Density-matrix bounds for singlet Be₂ as the orbital space grows

The bond length is set to 2.52 Å. H(M) is the Coulomb Hamiltonian of 4 electrons in the 2 highest filled orbitals of restricted Hartree–Fock/cc-pVTZ and the first M − 2 of their MP2 natural virtual orbitals, with 2 inner orbitals (1 ag, 1 b₁u) kept full. This finite model is defined by its integrals in double precision, and its lower bounds say nothing about the continuum.

Orbitals (D2h labels; main atomic weights; outer means beyond the valence shells):
1 (ag): σ; Be 2s 96%
2 (b₁u): σ*; Be 2s 94%
3 (ag): σ; Be 2p 95%
4 (b₂u), 5 (b₃u): π; Be 2p 97%
6 (b₂g), 7 (b₃g): π*; Be 2p 99%
8 (b₁u): σ*; Be 2p 82%, non-valence 12%
9 (ag), 10 (b₁u): outer Be sσ
11 (b₂u), 12 (b₃u): outer Be dπ
13 (ag): outer Be dσ
14 (ag), 15 (b₁g): outer Be dδ
16 (b₂g), 17 (b₃g): outer Be dπ

E(M) is its lowest singlet eigenvalue, in millihartree (mEh) from the Hartree–Fock determinant Φ, at −29.1352 hartree. How tight are the lower bounds at M = 3, 5, 7, 9, 10, 13 and 17, and does a bound for one space hold in the next?

Energy bounds are rounded outwards (lower ones down, upper ones up), and the tabulated MP2, CCSD and CCSD(T) energies towards E. The gaps and percentages that follow come from the printed numbers, and are rounded up where marked ≤.

⟨H⟩ is linear in the one- and two-electron density matrices (the moments), so its minimum under conditions that every state obeys is a lower bound, here certified in interval arithmetic. The minimizing moments are called the optimum. With annihilators a, occupations n = a†a and their total N, ⟨B†B⟩ ≥ 0 for any linear combination B of monomials aa (D), a†a† (Q) or a†a (G). For aaa (T1) or a†aa (T2), the three-electron terms cancel in ⟨B†B + BB†⟩ ≥ 0. The moments are spin-invariant, and obey the sum rules ⟨X(N − 4)⟩ = ⟨XS_z⟩ = 0 for X = 1 or a†a.

The MP2 occupations of orbitals 3 to 17 are 0.042, 0.018, 0.018, 0.016, 0.016, 0.0097, 0.0036, 0.0032, 0.0022, 0.0022, 0.0016, 0.00073, 0.00073, 0.00068, 0.00068. Full CI gives the trial states Ψ, which are numerically exact.
M | determinants | totally symmetric singlet functions | distinct moments | E ≤
3 | C(3,2)² = 9 | 4 | 21 | −23.4715
5 | C(5,2)² = 100 | 13 | 52 | −37.5169
7 | C(7,2)² = 441 | 36 | 125 | −73.906
9 | C(9,2)² = 1,296 | 96 | 318 | −86.705
10 | C(10,2)² = 2,025 | 149 | 485 | −91.393
13 | C(13,2)² = 6,084 | 379 | 1,196 | −98.93
17 | C(17,2)² = 18,496 | 977 | 3,016 | −100.28

Lower bounds, each with its gap over the correlation energy −E(M) and its seconds (– was not run):
M | DQ | DQG | DQG+T1 | DQG+T1+T2
3 | −23.4716 (≤ 0.00043%, 0.01) | −23.4716 (≤ 0.00043%, 0.02) | −23.4716 (≤ 0.00043%, 0.02) | −23.4716 (≤ 0.00043%, 0.03)
5 | −71.6 (91%, 0.02) | −40.56 (8.1%, 0.04) | −38.638 (3.0%, 0.06) | −37.5376 (0.055%, 0.1)
7 | −166.2 (125%, 0.03) | −83.12 (12%, 0.06) | −81.02 (9.6%, 0.1) | −74.122 (0.29%, 0.4)
9 | −204.8 (136%, 0.07) | −93.55 (7.9%, 0.1) | −92.86 (7.1%, 0.3) | −87.041 (0.39%, 2.0)
10 | −209.7 (129%, 0.1) | −97.64 (6.8%, 0.2) | −97.33 (6.5%, 0.5) | −91.688 (0.32%, 4.2)
13 | −217.3 (120%, 1.1) | −104.07 (5.2%, 1.5) | −103.92 (5.0%, 3.6) | –
17 | −219.2 (119%, 11) | −105.44 (5.1%, 16) | – | –
At M = 3 there are only two holes, for which Q is exact.

At M = 5 (moments are uncertified), the DQG optimum violates T1, for example on orbitals 1 [σ], 2 [σ*] and 3 [σ]. Take B₁ = a₃↑a₁↓a₁↑, B₂ = a₃↓a₃↑a₁↑ and B₃ = a₃↑a₂↓a₂↑ (braces are anticommutators).
rounded mean of | Ψ | DQG
{B₁†, B₁} = n₁↑n₁↓n₃↑ + (1−n₁↑)(1−n₁↓)(1−n₃↑) = 1 − n₁↑ − n₁↓ − n₃↑ + n₁↑n₁↓ + n₁↑n₃↑ + n₁↓n₃↑ | 0.0892 | 0.0917
{B₂†, B₂} = n₁↑n₃↑n₃↓ + (1−n₁↑)(1−n₃↑)(1−n₃↓) | 0.0892 | 0.0916
{B₃†, B₃} = n₂↑n₂↓n₃↑ + (1−n₂↑)(1−n₂↓)(1−n₃↑) | 0.0151 | 0.0085
{B₁†, B₂} = −[n₁↑n₃↑ − (1−n₁↑)(1−n₃↑)]a†₁↓a₃↓ = (1 − n₁↑ − n₃↑)a†₁↓a₃↓ | 0.0000 | 0.0026
{B₁†, B₃} = [n₃↑ + (1−n₃↑)]a†₁↑a†₁↓a₂↓a₂↑ = a†₁↑a†₁↓a₂↓a₂↑ | 0.0269 | 0.0291
{B₂†, B₃} = −[n₃↑ + (1−n₃↑)]a†₁↑a†₃↓a₂↓a₂↑ = −a†₁↑a†₃↓a₂↓a₂↑ | −0.0152 | −0.0206
For B = B₁ − B₂ − 3B₃, the last column gives ⟨B†B + BB†⟩ = 0.0917 + 0.0916 + 9×0.0085 − 2×0.0026 − 6×0.0291 − 6×0.0206 = −0.0436, against 0.0617 in Ψ. Alone, this 3×3 block gives E ≥ −40.40, closing 5.3% of the gap.

At M = 5, the DQG optimum violates T2, for example on orbitals 1 [σ], 2 [σ*] and 3 [σ]. Take B₁ = a†₂↑a₃↑a₁↑, B₂ = a†₁↓a₃↑a₂↓ and B₃ = a†₁↓a₂↓a₁↑.
rounded mean of | Ψ | DQG
{B₁†, B₁} = n₁↑(1−n₂↑)n₃↑ + (1−n₁↑)n₂↑(1−n₃↑) = n₂↑ − n₁↑n₂↑ + n₁↑n₃↑ − n₂↑n₃↑ | 0.089 | 0.092
{B₂†, B₂} = (1−n₁↓)n₂↓n₃↑ + n₁↓(1−n₂↓)(1−n₃↑) | 0.012 | 0.009
{B₃†, B₃} = n₁↑(1−n₁↓)n₂↓ + (1−n₁↑)n₁↓(1−n₂↓) | 0.003 | 0.003
{B₁†, B₂} = [n₃↑ + (1−n₃↑)]a†₁↑a†₁↓a₂↓a₂↑ = a†₁↑a†₁↓a₂↓a₂↑ | 0.027 | 0.029
{B₁†, B₃} = −[n₁↑ + (1−n₁↑)]a†₁↓a†₃↑a₂↓a₂↑ = −a†₁↓a†₃↑a₂↓a₂↑ | 0.015 | 0.021
{B₂†, B₃} = −[(1−n₁↓)n₂↓ − n₁↓(1−n₂↓)]a†₃↑a₁↑ = (n₁↓ − n₂↓)a†₃↑a₁↑ | 0.004 | −0.005
For B = B₁ − 2B₂ − 2B₃, the last column gives ⟨B†B + BB†⟩ = 0.092 + 4×0.009 + 4×0.003 − 4×0.029 − 4×0.021 − 8×0.005 = −0.100, against 0.013 in Ψ. Alone, this 3×3 block gives E ≥ −39.152, closing 46% of the gap.

At M = 7, the DQG optimum violates T2, for example on orbitals 1 [σ], 2 [σ*] and 3 [σ]. Take B₁ = a†₂↓a₃↑a₂↑ and B₂ = a†₃↓a₃↑a₁↑.
rounded mean of | Ψ | DQG
{B₁†, B₁} = n₂↑(1−n₂↓)n₃↑ + (1−n₂↑)n₂↓(1−n₃↑) = n₂↓ − n₂↑n₂↓ + n₂↑n₃↑ − n₂↓n₃↑ | 0.027 | 0.028
{B₂†, B₂} = n₁↑n₃↑(1−n₃↓) + (1−n₁↑)(1−n₃↑)n₃↓ | 0.000 | 0.002
{B₁†, B₂} = −[n₃↑ + (1−n₃↑)]a†₂↑a†₃↓a₂↓a₁↑ = −a†₂↑a†₃↓a₂↓a₁↑ | −0.001 | −0.020
For B = B₁ + 2B₂, the last column gives ⟨B†B + BB†⟩ = 0.028 + 4×0.002 − 4×0.020 = −0.044, against 0.023 in Ψ. Alone, this 2×2 block gives E ≥ −82.15, closing 11% of the gap.

The best bounds enclose the fall in E at each step. The last two columns name the first trial state that lies below the smaller space's lower bound.
step | at least | at most | undercuts DQG | undercuts DQ
3 → 5 | −23.4716 − (−37.5169) = 14.0453 | −23.4715 − (−37.5376) = 14.0661 | M = 5 | M = 5
5 → 7 | −37.5376 − (−73.906) = 36.3684 | −37.5169 − (−74.122) = 36.6051 | M = 7 | M = 7
7 → 9 | −74.122 − (−86.705) = 12.583 | −73.906 − (−87.041) = 13.135 | M = 9 | none here
9 → 10 | −87.041 − (−91.393) = 4.352 | −86.705 − (−91.688) = 4.983 | M = 13 | none here
10 → 13 | −91.688 − (−98.93) = 7.242 | −91.393 − (−103.92) = 12.527 | M = 13 | none here
13 → 17 | −103.92 − (−100.28) = −3.64, but 0 since the spaces are nested | −98.93 − (−105.44) = 6.51 | none here | none here
So a bound does not carry over: the best one for M = 3, 5, 7, 9 or 10 is provably false in the next space.

Floating-point approximations, and the side of E(M) on which the bounds put them:
M | MP2 | CCSD | CCSD(T)
3 | −11.3 above | −23.4715 undecided | −23.4715 undecided
5 | −19.7 above | −36.96 above | −37.10 above
7 | −38.9 above | −73.19 above | −73.46 above
9 | −48.4 above | −85.32 above | −85.99 above
10 | −51.0 above | −89.76 above | −90.67 above
13 | −57.3 above | −95.9 above | −97.98 above
17 | −59.7 above | −96.7 above | −99.24 above
With all 56 virtual orbitals, MP2 gives −67.8.